Vibrational levels v = 0 to 3 of ¹⁸O¹⁹F⁻

The ¹Σ⁺ state of ¹⁸O¹⁹F⁻, not rotating, is modelled in cm⁻¹ on the whole line by

H = −6.584 d²/dx² + V, V = 21670y² − 100y³ + 700y⁴ − 400y⁵, y = 1 − e⁻ˣ < 1.

Here x = 1.9(r − 1.522) for a bond length r in Å, and the reduced mass 9.2426 u gives the kinetic coefficient K = 6.584. V was fitted to CCSD(T)/def2-TZVPPD energies from 1.28 to 1.96 Å (rms error 4 cm⁻¹ about its unrounded minimum) and made to keep a single well outside that range; the rounded numbers define H.

Enclose the eigenvalues E₀ < … < E₃. Could a single Morse curve have these 4 levels? All claims are about this model, not about experiment.

Bounds, including derived ones and any figure marked "at least", are rounded outwards (lower ones down, upper ones up). Unless stated otherwise, widths and differences come from the printed numbers.

A lower bound on E₃ from a trial function needs one on E₄ first. The Morse curve M = 21700y² − 2 lies under V, since V − M ≈ 2 − 30y² − 100y³ + 700y⁴ − 400y⁵ is never negative for y ≤ 1 (Sturm's theorem). Its levels, 755.9704(v + ½) − 6.584(v + ½)² − 2, are lower bounds by the min–max principle: E₀ ≥ 374.3, E₁ ≥ 1117.1, E₂ ≥ 1846.7, E₃ ≥ 2563.2 and E₄ ≥ 3266.5.

As trial functions take φ_v = exp(−(56.966 − v)x − 57.48e⁻ˣ) L_v^(113.932 − 2v)(114.96e⁻ˣ), with L a Laguerre polynomial. They are the eigenfunctions of a Morse curve close to 21753(y − 0.000244)², and their mean energies ε and variances σ² are rational. Kato's inequalities, ε − σ²/(β − ε) ≤ E_v ≤ ε + σ²/(ε − α) for E_(v−1) ≤ α < ε < β ≤ E_(v+1), pass each level's best bound so far to its neighbour. Going down, the first step is 2566.55684 − 7.7657/(3266.5 − 2566.55684) for E₃. Going up from E₀ ≤ 376.2306, the first step is 1119.03505 + 1.629/742.80445 for E₁.

v | ε | σ² | lower | upper
0 | 376.23056 | 0.9113 | 376.2293 | 376.2306
1 | 1119.03505 | 1.629 | 1119.0328 | 1119.0373
2 | 1849.15642 | 3.208 | 1849.1519 | 1849.1609
3 | 2566.55684 | 7.7657 | 2566.5457 | 2566.5677

Lehmann's method uses all functions at once: if (H − λ)(H − 3266.5) is negative on a j-dimensional space, at least j levels lie between λ and 3266.5, and as at most 4 lie below that, E_(4−j) > λ. Take exp(−(53.966 + k)x − 57.48e⁻ˣ) for k = 0, …, N − 1, which span φ₀ to φ₃ at N = 4. With Ritz values from above, the widths, in parts per million of the fundamental (742.8 cm⁻¹), are as follows. The first row is the table above, and the others are taken before rounding. Only the first row's time includes optimizing the exponents.

functions | E₀ | E₁ | E₂ | E₃ | time
one each | 1.8 | 6.1 | 12 | 30 | 400 ms
N = 4 | 0.068 | 0.49 | 2.5 | 14 | 6 ms
N = 8 | <0.001 | <0.001 | <0.001 | 0.015 | 10 ms
N = 12 | <0.001 | <0.001 | <0.001 | <0.001 | 10 ms

Combining the same 4 functions divides the width by 26 for E₀, and by 2.1 for E₃. To these digits no ε falls below its level, though only that of φ₀ is an upper bound in general. The best of these enclosures for ¹⁸O¹⁹F⁻, rounded outwards, are:

v | E_v | E_v − 2E_(v−1) + E_(v−2)
0 | [376.22977, 376.22978] | –
1 | [1119.03483, 1119.03484] | –
2 | [1849.15599, 1849.15600] | [−12.68392, −12.68388]
3 | [2566.55414, 2566.55415] | [−12.72303, −12.72299]

A Morse spectrum has equal second differences, so these levels are not one. Extrapolating it from the lowest three gives 3E₂ − 3E₁ + E₀ for v = 3. That lies in [2566.59322, 2566.59329], and is too high by at least 0.039 cm⁻¹.

Gaps and ratios use the printed bounds unless stated. Intermediate decimals and uncertified values are each rounded from full precision.